A one-dimensional complex A₂B with contact forces

The real line holds two bosons A of mass 4 and charge −1 and one particle B of mass 3 and charge 1. H = Σpᵢ²/2mᵢ + Σgᵢⱼδ(xᵢ − xⱼ) over three pairs (ħ = 1), with the charges' products g(AA) = 1 and g(AB) = −1. Is A₂B stable, and where is the bottom E of its spectrum?

Decimal bounds, including those on the margin of stability, are rounded outwards (lower ones down, upper ones up). Percentages come from the printed bounds.

A pair of reduced mass μ has the cusp exp(−κ|x|), with κ = −μg: κ(AA) = −1 × 2 = −2 and κ(AB) = 1 × 12/7 = 12/7. So AB is bound at −½ × 12/7 × 1 = −6/7.

Hall–Post: the internal kinetic energy is the sum of the pairs' relative ones with weights (mᵢ + mⱼ)/11, and each weight divides that pair's energy. Dropping the AA repulsion leaves E ≥ −2 × (6/7)/(7/11) = −132/49 ≥ −2.6939.

Barta: E is at least the least Hψ/ψ of any positive ψ. The product ψ of the three cusps cancels every δ, and decays in each gap at the rate a = Σκ of the pairs spanning it. With vᵢ = −∂ᵢ ln ψ/mᵢ, the two orderings up to reflection have
ordering | a | v | Hψ/ψ = −Σ½mv²
AAB | −2/7, 24/7 | 1/14, −13/14, 8/7 | −1/98 − 169/98 − 96/49 = −181/49
ABA | −2/7, −2/7 | 1/14, 0, −1/14 | −1/98 − 1/98 = −1/49
The least value, in AAB, proves E ≥ −181/49 ≥ −3.6939. The rate between A and AB is −2/7, so ψ is not normalizable and is no trial state.

The v need not be a gradient. Squaring ∂ᵢ + mᵢvᵢ proves E ≥ −max Σ½mv² whenever the separation speeds of two neighbours, before and after their exchange, add up to at least −2g: −2 for AA and 2 for AB. The optimum rounds to this, with v reversed and negated in mirror images.
ordering | v | Σ½mv²
AAB | 0, −0.59, 0.78 | 1.6088
ABA | −0.63, 0, 0.63 | 1.5876
In AAB, for instance, AA has 2 × (−0.59) = −1.18 and AB has 1.37 + 0.63 = 2 with ABA. Hence E ≥ −1.6088.

For an upper bound, let the rate in a gap depend freely on the two groups that it separates: a = 1.1 for A–AB and 2.9 for B–A₂.
ordering | probability | v | Σ½mv² | contacts Σga
AAB | 0.4314 | −0.275, −0.45, 29/30 | 1.958 | 1.1 − 2.9 = −1.8
ABA | 0.5686 | −0.275, 0, 0.275 | 0.3025 | −1.1 − 1.1 = −2.2
The unrounded entries give E ≤ −1.0108, and sums of 3, 8 and 24 such functions, with identical particles told apart and then symmetrized, give −1.1291, −1.1525 and −1.1568 (0.60 s).

Against E ≤ −1.1568, relative gaps are 133% for Hall–Post, 219% for Barta and 38% for the unrounded v, whose bound is −1.6021 (5 ms). Dropping the AA repulsion lowers that to −1.884. Uncertified, the optimum's multipliers (and the trial state) give probability 0.684 (0.513) to AAB and 0.316 (0.487) to ABA, while ⟨δ⟩ is under 0.01 (0.33) for AA and 1.60 (1.32) for AB.

Thresholds are −6/7 for A + AB and 0 for B + A₂. So A₂B is stable, by at least 0.2996 and at most 0.7450, against A + AB.